Bound states of a waveguide junction with three leads

· A B ·
← C D E
· ↓ · ↓

A to E are unit squares. Each arrow continues its row or column to infinity. With hard walls, bound the eigenvalues λₙ of −∇² below the continuum.

Bounds are rounded outwards (lower ones down, upper ones up). Gaps and binding energies come from the printed numbers.

The leads are 1 wide, so the continuum's edge is π² = 9.869604. Cutting off the leads and separating these pieces, with Neumann conditions on all sides that aren't entirely wall, can only lower any level that lies below the edge:

piece | size | hard on | levels/π²
AB | 2×1 | left, right, top | (1/2)² + (1/2)² = 1/2; too high: 1 + (1/2)² = 5/4
CDE | 3×1 | right | (1/6)² + 0 = 1/36; (1/2)² + 0 = 1/4; (5/6)² + 0 = 25/36; too high: (1/6)² + 1 = 37/36

With four values below 1, at most four levels lie there. Hard walls around ABCD (2×2, with 1/2) prove at least one.

Cut each lead off. A hard wall at the cut raises the levels. A Robin wall with the coefficient κ = √(t − ε), where t is that lead's threshold, can only lower any level that lies below the energy ε. With ε at the edge, finite elements (Lehmann–Goerisch from below, Ritz from above) bracket the count:

lead kept, in widths | Robin levels ≥ | hard levels ≤ | count | time
0 | 2.493, 6.092, 8.343, 11.61 | 4.702, 10.36 | 1 to 3 | 0.4 s
1/2 | 4.091, 7.848, 9.042, 11.32 | 4.219, 8.785, 9.993 | 2 to 3 | 0.7 s
3/2 | 4.155, 8.178, 9.251, 10.47 | 4.157, 8.245, 9.414, 11.54 | 3 | 0.3 s

Putting ε at each level gives the lower bounds below, and trial tails that decay at the rate κ give the upper ones. Binding is the edge minus the upper bound.

n | κ | lower | upper | binding/edge | gap/binding
1 | 2.39 | 4.15575 | 4.15579 | 57.9% | 0.00070%
2 | 1.288 | 8.20983 | 8.21017 | 16.8% | 0.020%
3 | 0.7418 | 9.31892 | 9.31911 | 5.58% | 0.035%

So exactly three levels lie below the edge. The maps give the trial probabilities in percent (uncertified), with the sign of ψ, or ± where both signs matter.

n = 1, with 3% in the leads:
19 17  ·
35 25  1

n = 2, with 23% in the leads:
 ±2 −12   ·
+32 −18 −13

n = 3, with 32% in the leads:
−12  −9   ·
 ±8  +9 +30